Bounds on the spin states of two spin-1 ions joined by a ligand at 135°

The cluster has six orbitals and eight electrons, with model parameters in eV:
- ions A and B: orbitals d₁ and d₂ at ε = −3; U = 3, J = 0.5
- ligand L: orbitals x and y at ε = −6; U = 4, J = 1.2
Each atom has Σ εᵢnᵢ + U Σ nᵢ↑nᵢ↓, plus Kanamori's (U − 5J/2)nᵢnⱼ − 2J Sᵢ·Sⱼ + J(c†ᵢ↑c†ᵢ↓cⱼ↓cⱼ↑ + h.c.) for each pair of its orbitals. The hopping −t Σσ (c†ᵢσ cⱼσ + h.c.) has t = 0.92 for A(d₁)–L(x); t = −0.92 for B(d₁)–L(x); t = 0.38 for A(d₁)–L(y) and B(d₁)–L(y).

E(S) is this finite model's lowest energy with total spin S, measured from −21 eV, the rounded minimum without hopping. Which spin is lowest, and how much of the Hilbert space does a proof need?

Bounds are rounded outwards (lower ones down, upper ones up, after a tiny safety margin that can shift even round values). Unless stated otherwise, differences and percentages come from the printed numbers.

Write n(s) for an atom with n electrons and spin s. The atomic multiplets used below are
- A and B: 1(1/2) at −3; 2(1) at −4.5; 2(0) at −3.5; 3(1/2) at −2.5
- L: 2(1) at −11.6; 2(0) at −9.2 and −6.8; 3(1/2) at −12; 4(0) at −12

Sort the states of spin S into classes by the multiplet on each atom, merging classes that differ by a symmetry of the bond pattern. If a state's parts have lengths xₖ, then ⟨H⟩ ≥ Σ fₖxₖ² − 2Σ τₖₗxₖxₗ, where fₖ is class k's atomic energy and τₖₗ, for l < k, is the norm of the hopping between two classes. So this comparison matrix's lowest eigenvalue bounds E(S) from below. H also conserves the parity of the electron count in each of {A(d₁), L(x), L(y), B(d₁)}, A(d₂) and B(d₂), so each parity sector can have its own matrix, and E(S) is at least the least of their bounds. Numerically a lowest state lies in (even, odd, odd) for S = 0, 1 and 2. There the matrix has eight classes for S = 0, eight classes for S = 1 and three classes for S = 2.

class | A L B | f | τ to earlier rows, S = 0 | τ to earlier rows, S = 1 | τ to earlier rows, S = 2 | x² at the bound, S = 0 | true weight
1 | 2(1) 4(0) 2(1) | 0 | – | – | – | 0.642 | 0.710
2 | 2(1) 4(0) 2(0) | 1 | no such state | – | no such state | – | –
3 | 2(0) 4(0) 2(0) | 2 | – | no such state | no such state | 0.003 | 0.0003
4 | 3(1/2) 3(1/2) 2(1) | 2 | 1.41 to 1 | 1.41 to 1, 0.995 to 2 | 1.41 to 1 | 0.294 | 0.262
5 | 3(1/2) 3(1/2) 2(0) | 3 | 1.41 to 3 | 0.995 to 2 | no such state | 0.011 | 0.002
6 | 3(1/2) 4(0) 1(1/2) | 3.5 | 1.22 to 4, 0.704 to 5 | 1.22 to 4, 0.704 to 5 | no such state | 0.027 | 0.014
7 | 3(1/2) 2(1) 3(1/2) | 4.4 | 0.704 to 4, 1.22 to 5 | 1.22 to 4, 0.995 to 5 | 1.41 to 4 | 0.009 | 0.002
8 | 3(1/2) 2(0) 3(1/2) | 6.8 | 1.22 to 4, 0.704 to 5 | 1.22 to 4, 0.704 to 5 | no such state | 0.009 | 0.007
9 | 3(1/2) 2(0) 3(1/2) | 9.2 | 1.22 to 4, 0.704 to 5 | 1.22 to 4, 0.704 to 5 | no such state | 0.005 | 0.003

With their entries unrounded, the matrices' lowest eigenvalues are at least −0.953, −1.245 and −0.815. Next, keep all states below a cut in f. Alone they give an upper bound. Keeping their coupling to the rest, whose own block is replaced by floors from its comparison matrix, gives a lower bound. For S = 0 the cuts keep 1, 13, 56 and 84 of 105 states. The last row is a verified diagonalization, and the others took 0.4 s in all.

method | E(0) | E(1) | E(2)
classes by charge alone | ≥ −1.681 | ≥ −1.425 | ≥ −0.852
classes by multiplet | ≥ −1.085 | ≥ −1.597 | ≥ −0.852
classes by multiplet and parity | ≥ −0.953 | ≥ −1.245 | ≥ −0.815
cut at 1 eV | [−0.953, 0.001] | [−1.245, 0.001] | [−0.815, 0.001]
cut at 3 eV | [−0.953, −0.726] | [−0.847, −0.726] | [−0.772, −0.726]
cut at 6 eV | [−0.853, −0.779] | [−0.830, −0.777] | [−0.772, −0.771]
cut at 10 eV | [−0.853, −0.852] | [−0.830, −0.829] | [−0.772, −0.771]
all states | [−0.8527, −0.8526] | [−0.8292, −0.8291] | [−0.7720, −0.7719]

For S = 0 the multiplet bound in the sector shown misses the last row's upper end by 0.1004 eV, or 12% of |E(0)|, which measures the gain from hopping. Making the true state's couplings between classes all negative accounts for 0.3% of the unrounded slack; that part is interference around loops of classes. Finer classes needn't help: for S = 1, splitting the charge classes by multiplet lowers the bound. The ground state is a singlet, and the triplet is 23.4 to 23.6 meV higher. Given its upper bound, the rows down to the cut at 3 eV already exclude the other spins shown. Comparing the bounds by multiplet and parity with each other would wrongly favour S = 1. Successive intervals from S = 0 are in the ratio 1 : 2.43, where a Heisenberg coupling gives 1 : 2 and pure double exchange gives equal ones.

With every hopping scaled, the bound by multiplet and parity and a numerical eigenvector give these brackets.

factor | E(0) | E(1) | E(2) | width/|E(0)|
0.25 | [−0.06179, −0.06113] | [−0.0642, −0.0609] | [−0.06092, −0.06051] | 1.1%
0.5 | [−0.2454, −0.2362] | [−0.280, −0.233] | [−0.2331, −0.2279] | 3.9%
1.5 | [−2.024, −1.710] | [−2.630, −1.658] | [−1.576, −1.466] | 18%
2 | [−3.314, −2.719] | [−4.300, −2.654] | [−2.427, −2.236] | 22%